When does a Dirac level dive? Critical couplings of a Coulomb field with a cubic cap in two dimensions

In the continuum in two dimensions (ħ = c = 1, unit mass), the radial Dirac equations are G′ + κG/r = (1 + E − V)F and F′ − κF/r = (1 − E + V)G. Here V = −ζf, with f = (4 − r³/0.000008)/0.06 for r < 0.02 and 1/r beyond. For κ = −1/2, 1/2 and −3/2, bound the ζ at which the lowest level reaches the lower continuum, E = −1. Errors are relative to that ζ.

Bounds are rounded outwards (lower ones down, upper ones up). Errors come from the printed numbers.

At E = −1, eliminating F leaves the form ∫[(G′ + κG/r)²/(ζf) + (2 − ζf)G²] dr, which is positive until the level dives. Completing the square with any y(r) gives ζ ≥ inf L, where L = (2 + y′ − 2κy/r)/((1 + y²)f). Setting the form to zero for a trial G, with averages in G², gives ζ ≤ (1 + √(1 + PK))/P, with P = ⟨f⟩ and K = ⟨(G′/G + κ/r)²/f⟩. From a simple start, and with coefficients from convex optimization, each step adds the term that does best and can be rounded and proved in interval arithmetic, with near ties going to the shorter formula. A few of the others, picked by rank, are compared with it, using unrounded and uncertified optima. The tables give L at a few radii, the lower bound's error, and the time to round and prove it. Errors are measured from the middle of a validated node count's interval.

Take κ = −1/2.
1. With y = 1, L = (2 + 1/r)/(2f) ≥ 0.519, tightest at r ≈ 0.020.
2. Adding ln(1 + 100r) removes 74% of the error. That gain would be 99% as large with 1/(0.05 + r) and 46% with r/√(0.04 + r²). The constant drops out. With y = 0.5 ln(1 + 100r), y′ + y/r = 0.5 ln(1 + 100r)/r + 50/(1 + 100r) and L ≥ 0.702, tightest at r ≈ 0.018 and 0.38.
3. Adding r/(0.0025 + r²) removes 33% of the error. That gain would be 94% as large with r/√(0.0004 + r²) and 1.8% with √r. With y = 0.45 ln(1 + 100r) + 0.012r/(0.0025 + r²), y′ + y/r = 0.45 ln(1 + 100r)/r + 45/(1 + 100r) + 9.6/(1 + 400r²)² and L ≥ 0.723, tightest at r ≈ 0.13.
4. Adding r/(0.0001 + r²) removes 33% of the error. That gain would be 92% as large with r e^(−100r) and 17% with r e^(−50r). With y = 0.44 ln(1 + 100r) + 0.012r/(0.0025 + r²) − 0.002r/(0.0001 + r²), y′ + y/r = 0.44 ln(1 + 100r)/r + 44/(1 + 100r) + 9.6/(1 + 400r²)² − 40/(1 + 10000r²)² and L ≥ 0.737, tightest at r ≈ 0.017 and 0.14.
A node count gives 0.7657 < ζ < 0.7658.
step | L(0.004) | L(0.019) | L(0.062) | L(0.23) | L(1) | error | time
1 | 1.894 | 0.522 | 0.562 | 0.730 | 1.500 | 32% | 20 ms
2 | 1.166 | 0.703 | 0.781 | 0.717 | 0.759 | 8.3% | 60 ms
3 | 1.190 | 0.728 | 0.742 | 0.729 | 0.843 | 5.6% | 0.1 s
4 | 0.747 | 0.742 | 0.765 | 0.744 | 0.865 | 3.8% | 0.2 s
G = √r e^(−9.5r) has P ≈ 16.3936 and K = ⟨9.5²/f⟩ ≈ 9.51913, so ζ ≤ 0.826 (7.9%). G = √r e^(−4.6√r) has P ≈ 11.4718 and K = ⟨(2.3/√r)²/f⟩ ≈ 5.50145, so ζ ≤ 0.786 (2.6%).

Take κ = 1/2.
1. With y = −1, L = (2 + 1/r)/(2f) ≥ 0.519, tightest at r ≈ 0.020.
2. Adding 1/√r removes 69% of the error. That gain would be 96% as large with 1/r. With y = 0.4 − 0.244/√r, y′ − y/r = −0.4/r + 0.366/r^(3/2) and L ≥ 0.798, tightest at r ≈ 0.018 and 0.18.
3. Adding r/(0.02 + r) removes 75% of the error. That gain would be 77% as large with r/√(0.0025 + r²). With y = 10.4 − 1.064/√r − 8.87r/(0.02 + r), y′ − y/r = −10.4/r + 1.596/r^(3/2) + 8.87r/(0.02 + r)² and L ≥ 0.891, tightest at r ≈ 0.0044, 0.016, 0.086 and 0.29.
A node count gives 0.9218 < ζ < 0.9219.
step | L(0.004) | L(0.015) | L(0.044) | L(0.16) | L(0.8) | error | time
1 | 1.894 | 0.576 | 0.544 | 0.660 | 1.300 | 44% | 20 ms
2 | 1.564 | 0.828 | 0.905 | 0.800 | 1.584 | 13% | 0.1 s
3 | 0.894 | 0.894 | 0.934 | 0.900 | 1.089 | 3.3% | 0.3 s
G = r^(3/2) e^(−20r) has P ≈ 13.2253 and K = ⟨(2/r − 20)²/f⟩ ≈ 14.0472, so ζ ≤ 1.109 (20%). G = r² e^(−13r^(1/3)) has P ≈ 7.95516 and K = ⟨(2.5/r − 13/(3r^(2/3)))²/f⟩ ≈ 5.26112, so ζ ≤ 0.949 (2.9%).

Take κ = −3/2.
1. With y = 1, L = (2 + 3/r)/(2f) ≥ 1.51, tightest at r ≈ 0.020.
2. Adding r/(0.02 + r) removes 72% of the error. That gain would be 94% as large with r/(0.0001 + r²). The constant drops out. With y = 1.37r/(0.02 + r), y′ + 3y/r = 137(2 + 75r)/(1 + 50r)² and L ≥ 1.651, tightest at r ≈ 0.019 and 0.13.
A node count gives 1.7069 < ζ < 1.7070.
step | L(0.01) | L(0.026) | L(0.064) | L(0.17) | L(0.6) | error | time
1 | 2.34 | 1.53 | 1.56 | 1.67 | 2.10 | 12% | 20 ms
2 | 2.171 | 1.695 | 1.679 | 1.657 | 1.893 | 3.3% | 60 ms
G = r^(3/2) e^(−30r) has P ≈ 19.5504 and K = ⟨30²/f⟩ ≈ 60.0621, so ζ ≤ 1.805 (5.7%). G = r² e^(−15r^(1/3)) has P ≈ 12.0123 and K = ⟨(0.5/r − 5/r^(2/3))²/f⟩ ≈ 32.1002, so ζ ≤ 1.721 (0.82%).

The local and trial bounds alone prove that κ = −1/2 dives before κ = 1/2, and prove that κ = 1/2 dives before κ = −3/2.